Thermal correlation of the spin-½ Heisenberg antiferromagnet on the alternating chain at T = 6

The infinite alternating chain has sites A and B in each cell (x). With a bare letter meaning cell 0, the bonds of type 1 are the translates of A–B; those of type 2 are the translates of A–B(−1). Each site has Pauli matrices σ = (X, Y, Z), and H is the sum of σᵢ·σⱼ over bonds of type 1 and 2 σᵢ·σⱼ over bonds of type 2. Bound ⟨Z₁Z₂⟩, where spin 1 is on A and spin 2 is on B(−1), in any equilibrium state at temperature T = 6 that has all of H's symmetries.

Bounds are rounded outwards (lower ones down, upper ones up), unless marked "about". Gaps come from the printed numbers.

In equilibrium no local operator a can lower the free energy, which gives the energy–entropy balance ⟨a†[H,a]⟩/T ≥ ⟨a†a⟩ ln(⟨a†a⟩/⟨aa†⟩). The right side is convex, and so at least its tangent (1 + t)⟨a†a⟩ − c⟨aa†⟩ whenever c ≥ eᵗ.

Number the nearby sites 3 = B, 4 = A(−1). Then [H, Z₁] = −2iY₁X₃ + 2iX₁Y₃ − 4iY₁X₂ + 4iX₁Y₂, and so on. Symmetry, with complex conjugation, reduces the averages needed below to m₁ = ⟨Z₁Z₂⟩, m₂ = ⟨Z₁Z₃⟩ and m₃ = ⟨Z₂Z₃⟩. Each inequality is scaled to whole numbers.

For a lower bound:
a = X₂ − X₁ − iY₁Z₂ + iZ₁Y₂ has ⟨a†a⟩ = 4 − 12m₁, ⟨aa†⟩ = 4 + 4m₁ and ⟨a†[H,a]⟩ = 32 − 96m₁ − 24m₂ + 24m₃, and with t = 2, c = 15/2 gives 35 + 75m₁ − 6m₂ + 6m₃ ≥ 0.
The positive operator (1 − X₂X₃)(1 − Y₂Y₃) gives 1 − 3m₃ ≥ 0.
Added with weights 1, 2, these make 37 + 75m₁ − 6m₂ ≥ 0. As no m exceeds 1 in size, m₁ ≥ −43/75, about −0.573.

For an upper bound:
a = X₂ − X₁ + iY₁Z₂ − iZ₁Y₂ has ⟨a†a⟩ = 4 + 4m₁, ⟨aa†⟩ = 4 − 12m₁ and ⟨a†[H,a]⟩ = −32 − 32m₁ − 24m₂ − 8m₃, and with t = −1/4, c = 11/14 gives −109 − 373m₁ − 84m₂ − 28m₃ ≥ 0.
The positive operator (1 + X₂X₃)(1 + X₁X₃) gives 1 + m₁ + m₂ + m₃ ≥ 0.
Added with weights 1, 25, these make −84 − 348m₁ − 59m₂ − 3m₃ ≥ 0. As no m exceeds 1 in size, m₁ ≤ −11/174, about −0.063.

Imposing this for every a on k connected sites, at 12 equally spaced t up to ±1.375, with stationarity and positive density matrices on k + 1 sites, is a semidefinite program. Gaps are relative to the size of a 14-site cluster's uncertified −0.40.
k | shapes of k sites | unknown averages | m₁ ≥ | m₁ ≤ | gap | time
1 | 1 | 2 | −1.000 | 0.334 | 334% | 0.3 s
2 | 2 | 3 | −0.518 | −0.277 | 60% | 0.2 s
3 | 1 | 13 | −0.446 | −0.296 | 38% | 0.3 s
4 | 2 | 26 | −0.427 | −0.348 | 20% | 12 s

At k = 4, the range is [−0.966, 0.334] without the balance inequalities, [−0.965, −0.346] with only the negative t, [−0.427, −0.222] with only the positive t, and [−0.450, −0.344] with four t up to ±1.125. Leaving out stationarity gives [−0.431, −0.340]. At other temperatures, with the t spaced to suit, it is [−0.092, −0.087] at T = 24, [−0.198, −0.180] at T = 12, [−0.769, −0.548] at T = 3 and [−0.953, −0.708] at T = 3/2. At T = 6 the correlation is proved to be below −1/3, so the pair is entangled.